Ground-state phase diagram of the Ising model on the Shastry–Sutherland lattice

The infinite Shastry–Sutherland lattice has sites (1,−2), (−2,−1), (2,1), (−1,2), repeated with periods (6,0) and (0,6), with metric R² = x² + y². Each site has a spin σ = ±1, and H = Σ J σᵢσⱼ + Σ Y σᵢσⱼσₖσₗ, counting each pair once, with couplings labelled by symmetry class. Y acts on every image of the rhombus (1,−2), (4,−1), (2,1), (5,2) (1/2 per site).

class | R² | example | pairs per site
1 | 8 | (4,−1) to (2,1) | 1/2
2 | 10 | (2,1) to (−1,2) | 2

Bound the ground-state energy per site, E₀, for all real J₁, J₂ and Y.

With spatial averages C = ⟨σᵢσⱼ⟩ and U = ⟨σᵢσⱼσₖσₗ⟩, the energy per site is E = (1/2)J₁C₁ + 2J₂C₂ + (1/2)YU. An inequality that holds in every state of a small cluster can be averaged over all the cluster's symmetry images. That makes it a linear constraint on these moments in any configuration, periodic or not. Below, a, b, c, … are the values on a cluster's sites, in order, and brackets give the classes of their pairs.

On the triangle a (2,1), b (−1,2), c (1,4) [bc in class 1; ab, ac in 2], ⟨(b+c−a)²⟩ = 3 + 2C₁ − 4C₂ ≥ 1, as the sum is odd, so L₁ = 1 + C₁ − 2C₂ ≥ 0.
On the sites of L₁, (a+b+c)² ≥ 1 gives L₂ = 1 + C₁ + 2C₂ ≥ 0.
On the rhombus a (1,−2), b (4,−1), c (2,1), d (5,2), add these lines, whose means follow the arrows:
  −(ab + ac + bd + cd) → −4C₂
  2abcd → 2U
Over 2⁴ states the least sum is −2, so L₃ = 1 − 2C₂ + U ≥ 0.
On the sites of L₃, add:
  ab + ac + bd + cd → 4C₂
  2abcd → 2U
Over 2⁴ states the least sum is −2, so L₄ = 1 + 2C₂ + U ≥ 0.

These, with the obvious 1 − C₁ ≥ 0 and 1 − U ≥ 0, enclose a polytope with 5 vertices. As E is linear, its least value at a vertex bounds E₀ from below.

vertex | k with Lₖ = 0 | C₁ | C₂ | U | E
I | 1, 3 | 1 | 1 | 1 | (J₁ + 4J₂ + Y)/2
II | 2, 4 | 1 | −1 | 1 | (J₁ − 4J₂ + Y)/2
III | 1, 2 | −1 | 0 | 1 | (Y − J₁)/2
IV | 3, 4 | 1 | 0 | −1 | (J₁ − Y)/2
V | 1, 2, 3, 4 | −1 | 0 | −1 | (−J₁ − Y)/2

Periodic structures realize these:
I: σ = +1 everywhere.
II: σ = −1 only where x ≡ 0 mod 2 (4-site cell).
III: σ = −1 only where y ≡ 1 mod 3 (4-site cell).
IV: σ = −1 only where y ≡ 1, 8, 10, 11 mod 12 (8-site cell).
V: σ = −1 only where y ≡ 0, 1 mod 4 (8-site cell).

As all 5 are realized, the bound is always exact. A realized vertex is a ground state wherever no adjacent vertex (in brackets) is lower:
I: J₂ ≤ 0 (II), J₁ + 2J₂ ≤ 0 (III), 2J₂ + Y ≤ 0 (IV), J₁ + 2J₂ + Y ≤ 0 (V).
II: J₂ ≥ 0 (I), 2J₂ ≥ J₁ (III), 2J₂ ≥ Y (IV), 2J₂ ≥ J₁ + Y (V).
III: J₁ + 2J₂ ≥ 0 (I), J₁ ≥ 2J₂ (II), Y ≤ 0 (V).
IV: 2J₂ + Y ≥ 0 (I), Y ≥ 2J₂ (II), J₁ ≤ 0 (V).
V: J₁ + 2J₂ + Y ≥ 0 (I), J₁ + Y ≥ 2J₂ (II), Y ≥ 0 (III), J₁ ≥ 0 (IV).

The last table starts from the box in which each moment has its own range, and admits the Lₖ by cluster size. It counts the region's vertices and those that a structure realizes. The searches whose results were kept took 0.4 s.

inequalities | vertices | realized | relative volume
none | 8 | 2 | 3.00
up to 3 sites | 6 | 4 | 1.50
up to 4 sites | 5 | 5 | 1.00